Ground-state bootstrap of two coupled Kerr oscillators with two-photon driving

Bosonic modes a and b have, with no cut-off on the number of quanta,
  H = a†²a² − 2a†a − (a†² + a²) + 0.5b†²b² − b†b − 0.25(b†² + b²) − 0.25(a†²b + b†a²).
Bound its lowest eigenvalue E₀ on both sides.

Bounds, including derived ones, are rounded outwards (lower ones down, upper ones up). Widths and growth factors come from the printed numbers, and keep two significant digits.

Means are taken in a ground state, averaged over a → −a and complex conjugation, so they are real. The equations of motion are
  [a, H] = 2a†a² − 0.5a†b − 2a† − 2a
  [b, H] = b†b² − 0.25a² − 0.5b† − b
Stationarity, ⟨[O, H]⟩ = 0, gives
  O = b: ⟨b†b²⟩ − 0.25⟨a²⟩ − 1.5⟨b⟩ = 0
  O = a²: 4⟨a†a³⟩ − ⟨a†ab⟩ − 2⟨a²⟩ − 4⟨a†a⟩ − 0.5⟨b⟩ − 2 = 0
  O = b²: 2⟨b†b³⟩ − 0.5⟨a²b⟩ − ⟨b²⟩ − ⟨b†b⟩ − 0.5 = 0
  O = b†a²: 4⟨a†b†a³⟩ − ⟨b†²a²b⟩ + 0.25⟨a†²a²⟩ − ⟨a†b†ab⟩ + 0.5⟨a²b⟩ − ⟨b†a²⟩ − 4⟨a†ab⟩ − 0.5⟨b†b⟩ − 2⟨b⟩ = 0
No operator lowers the ground energy, so ⟨O†[H, O]⟩ ≥ 0:
  O = a: −2⟨a†²a²⟩ + 0.5⟨b†a²⟩ + 2⟨a²⟩ + 2⟨a†a⟩ ≥ 0
  O = a†: 2⟨a†²a²⟩ − 0.5⟨b†a²⟩ − 2⟨a²⟩ + 2⟨a†a⟩ − 2 ≥ 0
  O = b: −⟨b†²b²⟩ + 0.25⟨b†a²⟩ + 0.5⟨b²⟩ + ⟨b†b⟩ ≥ 0
  O = b†: ⟨b†²b²⟩ − 0.25⟨b†a²⟩ − 0.5⟨b²⟩ + ⟨b†b⟩ − 1 ≥ 0
  O = a†a: ⟨b†a²⟩ + 4⟨a²⟩ ≥ 0
  O = a†b: 2⟨a†²b†a²b⟩ − ⟨a†b†²ab²⟩ + 0.25⟨a†b†a³⟩ − 0.5⟨b†²a²b⟩ − 2⟨b†a²b⟩ + 0.5⟨a†ab²⟩ + 3⟨a†b†ab⟩ − ⟨b†²b²⟩ + 0.25⟨b†a²⟩ + 0.5⟨b²⟩ − ⟨b†b⟩ ≥ 0

For a short certificate, H equals −7.23 + v†Gv, where the positive pivots of G's Gaussian elimination show that it is a sum of squares:
  v = (a², b†b, a†a, a†², b, b†, 1), G = [0.41618, −0.011, 0.1525, 0, −0.2298, 0.006, −0.9875; −0.011, 0.5, 0, 0.011, 0.3573, −0.3573, −1.073; 0.1525, 0, 0.5348, −0.1525, −0.0382, 0.0382, −1.36544; 0, 0.011, −0.1525, 0.04902, −0.006, −0.0202, 0.2925; −0.2298, 0.3573, −0.0382, −0.006, 0.3855, −0.25, −0.3295; 0.006, −0.3573, 0.0382, −0.0202, −0.25, 0.2605, 0.6868; −0.9875, −1.073, −1.36544, 0.2925, −0.3295, 0.6868, 6.87146], pivots ≈ 0.42, 0.50, 0.48, 1.6×10⁻⁴, 0.0079, 0.0019, 0.021
So E₀ ≥ −7.23.

By themselves, squares O†O with O above degree 2 add nothing, since their leading terms can't cancel. They count in the rows that impose both ⟨O†O⟩ ≥ 0 and ⟨O†[H, O]⟩ ≥ 0. The table has the least and greatest ⟨H⟩ that the constraints allow, for all O up to a degree, from exactly checked semidefinite duals. The width between them is relative to 0.431, the best upper bound's gain over the best coherent state, whose energy is about −6.542.

constraints | free moments | lower | upper | width | seconds
squares only | 21 | −7.203 | none | — | 0.02
both, degree 2 | 31 | −7.202 | −1.808 | 13 | 0.08
both, degree 3 | 69 | −7.124 | −4.506 | 6.1 | 0.4
both, degree 4 | 127 | −6.9734403 | −6.950 | 0.054 | 4
both, degree 5 | 209 | −6.973438471 | −6.97264 | 0.0019 | 48

A trial state with 30 oscillator states a mode gives E₀ ≤ −6.973438470. With constraints left out at degree 4, each bound's distance from the opposite end of the best interval, [−6.973438471, −6.973438470], grows by the factor in brackets:

restriction | lower | upper
O above degree 2 only annihilates | −7.145 (×94000) | −3.978 (×130)
O above degree 2 has at most one creation operator | −6.9755 (×1100) | −6.612 (×15)
no O above degree 2 mixes modes | −6.9828 (×5100) | −6.235 (×32)
⟨O†[H, O]⟩ ≥ 0 only to degree 3, stationarity kept | −6.973451 (×6.8) | −6.892 (×3.5)
⟨O†O⟩ only to degree 3 | −7.037 (×35000) | −6.342 (×27)

With ⟨H⟩ at most the trial state's energy, the constraints bound other means, beside uncertified values.

mean of | certified at degree 4 | an optimum with squares only
a†a | [2.54364, 2.54380] | 2.56
b†b | [2.14831, 2.14833] | 2.14
a†²a² | [5.57577, 5.57610] | 5.26
a†² + a² | [4.57464, 4.57469] | 4.48
a†b†ab | [5.35349, 5.35383] | 5.38

The best coherent state, rounded to a = 1.5 and b = 1.4, gives E₀ ≤ −6.531. The ratio ⟨a†²a²⟩/⟨a†a⟩² is in [0.8616, 0.8619], so the number distribution is narrower than Poisson's. The covariance of a†a and b†b is negative, in [−0.11144, −0.11069].